Frustrating spins 1 on a 7-site fragment of the face-centred cubic lattice

All 7 sites have spin s = 1. H = Σ J Sᵢ·Sⱼ over 13 bonds:
J = 1 on 1–3, 1–4, 1–5, 2–4, 3–6, 3–7, 4–6, 5–6, 5–7
J = x on 1–2, 1–6, 2–6, 3–5
As x rises from 0, bound the first point x* at which the ground state's total spin changes.

Bounds are rounded outwards (lower ones down, upper ones up), and the intercepts and slopes of the states' lines are rounded up. Percentages come from the printed bounds.

Write H = A + xB. For x ≤ 0, Lieb–Mattis applies to the sublattices {1,2,6,7} and {3,4,5}, of spins 4×1 = 4 and 3×1 = 3, so S = 1. Let E be the lowest energy with S = 1, and F that of the other 7 sectors. Certified diagonalization (<0.1 s) gives, at x = 0:
S | multiplets | energy ≥ | slope ⟨B⟩ ≤
0 | 36 | −10.821 | 1.748
1 | 91 | −11.742 | 3.743
2 | 105 | −10.335 | 3.609
3 | 84 | −8.174 | 3.480
4 | 49 | −5.221 | 3.426
The 3 sectors left out have energy ≥ −1.410.

Split B into solvable pieces, with S(…) summing spins:
  0.5 S(1,2,6)² ≥ 0
  S₃·S₅ ≥ −1×(1 + 1) = −2
Subtract the squares' s(s+1) terms, 1.5×2 = 3. So B ≥ −2 − 3 = −5. By Weyl, F ≥ −10.821 − 5x while E's state at x = 0 gives E ≤ −11.741 + 3.743x, so x* ≥ 0.92/8.743 ≥ 0.105.

E and F are concave, so they lie above their chords and below their states' lines ⟨A⟩ + x⟨B⟩. The spin holds while one of E's lines is under F's chords, and has changed once one of F's lines is under E's chords. A coarse scan first finds the spin changed at x = 0.5, so start there.
x = 0.5: E ≥ −10.016 with line −11.41 + 2.791x, and F ≥ −10.177 (S = 0) with line −10.659 + 0.967x.
  −11.41 + 2.791x minus F's chord is −0.589 at 0 and 0.1625 at 0.5, so x* ≥ 0.5×0.589/0.7515 ≥ 0.391.
  −10.659 + 0.967x minus E's chord is 1.083 at 0 and −0.1595 at 0.5, so x* ≤ 0.5×1.083/1.2425 ≤ 0.436.
x = 0.41: E ≥ −10.287 with line −11.595 + 3.193x, and F ≥ −10.267 (S = 0) with line −10.699 + 1.056x.
  [0, 0.41] is safe: at worst, at 0.41, −10.285 < −10.267.
  −11.595 + 3.193x minus F's chord is −0.01887 at 0.41 and 0.1785 at 0.5, so x* ≥ 0.41 + 0.09×0.01887/0.19737 ≥ 0.4186.
  −10.699 + 1.056x minus E's chord is 0.02096 at 0.41 and −0.155 at 0.5, so x* ≤ 0.41 + 0.09×0.02096/0.17596 ≤ 0.4208.
x = 0.422: E ≥ −10.2487 with line −11.5787 + 3.1519x, and F ≥ −10.2544 (S = 0) with line −10.6943 + 1.0427x.
  −11.5787 + 3.1519x minus F's chord is −0.019421 at 0.41 and 0.0058018 at 0.422, so x* ≥ 0.41 + 0.012×0.019421/0.0252228 ≥ 0.4192.
  −10.6943 + 1.0427x minus E's chord is 0.020207 at 0.41 and −0.0055806 at 0.422, so x* ≤ 0.41 + 0.012×0.020207/0.0257876 ≤ 0.4195.

So 0.4192 ≤ x* ≤ 0.4195. The width is 0.072% of the lower end, and Weyl's bound reached 25% of that end. To first order in x, S = 0 would cross at (−10.821 + 11.742)/(3.743 − 1.748) ≈ 0.462. Classical spins start to cant near 0.333. Further diagonalization finds a ground state with S = 0 at x = 0.421, 0.5 and 1; S = 1 at x = 1.5; S = 0 at x = 2; S = 0, 1 or 2 (tied to rounding) at x = 3, 5 and 10.